Positive kernels for the spin-1 chain with Heisenberg couplings (3/4)^(r − 1) and short-range biquadratic bonds

Each site n ∈ ℤ has a spin Sₙ of length 1 (ħ = 1), and

H = Σₙ Σᵣ J(r) Sₙ·Sₙ₊ᵣ + Σₙ [0.25 (Sₙ·Sₙ₊₁)²],

with J(r) = (3/4)^(r − 1) for every r ≥ 1. Bound the ground-state energy per site, e, with no cut-off on the range.

Bounds are rounded outwards (lower ones down, upper ones up), and each term of a lower bound, such as the self-energy, is rounded down. Gaps and percentages come from the printed numbers.

For a block of ℓ adjacent spins with total spin T, let Q(ℓ) = T² ≥ 0. Summed over positions, it holds each pair at distance r < ℓ with weight 2(ℓ − r), and each Sₙ² with weight ℓ. Since J = 1, 3/4, 9/16, 27/64, 81/256, 243/1024, … is convex, the numbers a(ℓ) = [J(ℓ − 1) − 2J(ℓ) + J(ℓ + 1)]/2 are positive: a(4) = 9/512, a(5) = 27/2048, a(6) = 81/8192, a(7) ≈ 0.00742, …. Per site, the sum of a(ℓ)Q(ℓ) over ℓ ≥ 4 is ½G(0) Sₙ² + Σᵣ G(r) Sₙ·Sₙ₊ᵣ, where G equals J for r ≥ 3 and continues inwards along a straight line, G(2) = 45/64, G(1) = 27/32 and G(0) = 63/64. G is called a positive kernel because this operator is nonnegative.

Taking that operator out of H leaves J − G = 5/32 at r = 1 and 3/64 at r = 2, the short-range terms, and the self-energy −(63/128) Sₙ² = −63/64. Apart from that constant, this is the sum of the translates of

K = (5/64) (S₁·S₂ + S₂·S₃) + (3/64) S₁·S₃ + (1/8) [(S₁·S₂)² + (S₂·S₃)²],

and so at least K's lowest level per site. The sectors of K begin at 3/64 ≈ 0.04688 for total spin 0 (1 multiplet), 0.138 for 1 (3), 0.21875 for 2 (2) and 29/64 ≈ 0.453 for 3 (1). So e ≥ 0.0468 − 0.9844 = −0.9376.

A matrix-product state of bond dimension 24, with blocks of over 49 spins bounded piecewise by Cauchy–Schwarz, gives e ≤ −0.690. It has ⟨Q(4)⟩ = 2.03, ⟨Q(5)⟩ = 2.19, ⟨Q(6)⟩ = 2.05, ⟨Q(7)⟩ = 2.07 and ⟨Q(12)⟩ = 2.10. Its Σ a(ℓ)⟨Q(ℓ)⟩ over 4 ≤ ℓ ≤ 49 is 0.147, which is 59% of the gap from −0.690 down to −0.9376.

Using only blocks with ℓ ≥ 6 gives G(0), …, G(4) ≈ 0.71191, 0.6328, 0.5537, 0.4746, 0.3955, so J − G ≈ 0.3672, 0.1963, 0.0879, 0.0264. Sharing each remaining term unevenly among its copies on five spins gives

K = 0.07 S₁·S₂ + 0.1136 S₂·S₃ + 0.1136 S₃·S₄ + 0.07 S₄·S₅ + 0.055 S₁·S₃ + 0.0863 S₂·S₄ + 0.055 S₃·S₅ + 0.04395 S₁·S₄ + 0.04395 S₂·S₅ + 0.0264 S₁·S₅ + 0.09 (S₁·S₂)² + 0.035 (S₂·S₃)² + 0.035 (S₃·S₄)² + 0.09 (S₄·S₅)².

The lowest sectors of K begin at −0.0915 for total spin 0, −0.0922 for 1, −0.011 for 2 and 0.199 for 3. So e ≥ −0.0922 − 0.7120 (self-energy) − 0.0002 (rounding of the couplings) = −0.8044.

Below, couplings that fit in a cluster are bounded by minimizing over density matrices with equal left and right marginals. The longer ones are each set to their least value, −2 J(r), or absorbed in a kernel that equals J at those distances. It is the straight line, or an optimized one that may hold any squares of weighted sums of 25 adjacent spins. A gap is the distance to −0.690 as a fraction of that bound's depth below the infinite-temperature energy of 1/3.

spins | ΣJ beyond the cluster | bond by bond | gap | straight line | gap | optimized | gap | its time
3 | 2.3 | −6.00001 | 519% | −0.9376 | 24% | −0.832 | 14% | 0.09 s
4 | 1.7 | −4.644 | 386% | −0.847 | 15% | −0.766 | 7.4% | 0.1 s
5 | 1.3 | −3.589 | 283% | −0.798 | 11% | −0.739 | 4.8% | 0.1 s
6 | 0.95 | −2.934 | 219% | −0.798 | 11% | −0.739 | 4.8% | 0.4 s
7 | 0.71 | −2.359 | 163% | −0.757 | 6.5% | −0.714 | 2.3% | 4 s

Altogether −0.714 ≤ e ≤ −0.690. The lower bound comes from the table's optimized entry for seven spins, by a separate certificate that is not printed. On seven spins the optimized kernel leaves a gap of 0.024, 70 times smaller than the 1.669 from bounding far bonds one by one. The kernels there, and the uncertified means of Sₙ·Sₙ₊ᵣ, are:

r | J | straight-line G | optimized G | mean with the optimized G | in the trial state
0 | – | 0.49 | 0.49 | – | –
1 | 1.0 | 0.44 | 0.47 | −0.815 | −0.788
2 | 0.75 | 0.40 | 0.44 | −0.375 | −0.479
3 | 0.56 | 0.36 | 0.40 | 0.356 | 0.336
4 | 0.42 | 0.31 | 0.34 | −0.177 | 0.010
5 | 0.32 | 0.27 | 0.29 | −0.216 | −0.147
6 | 0.24 | 0.22 | 0.23 | 0.295 | 0.075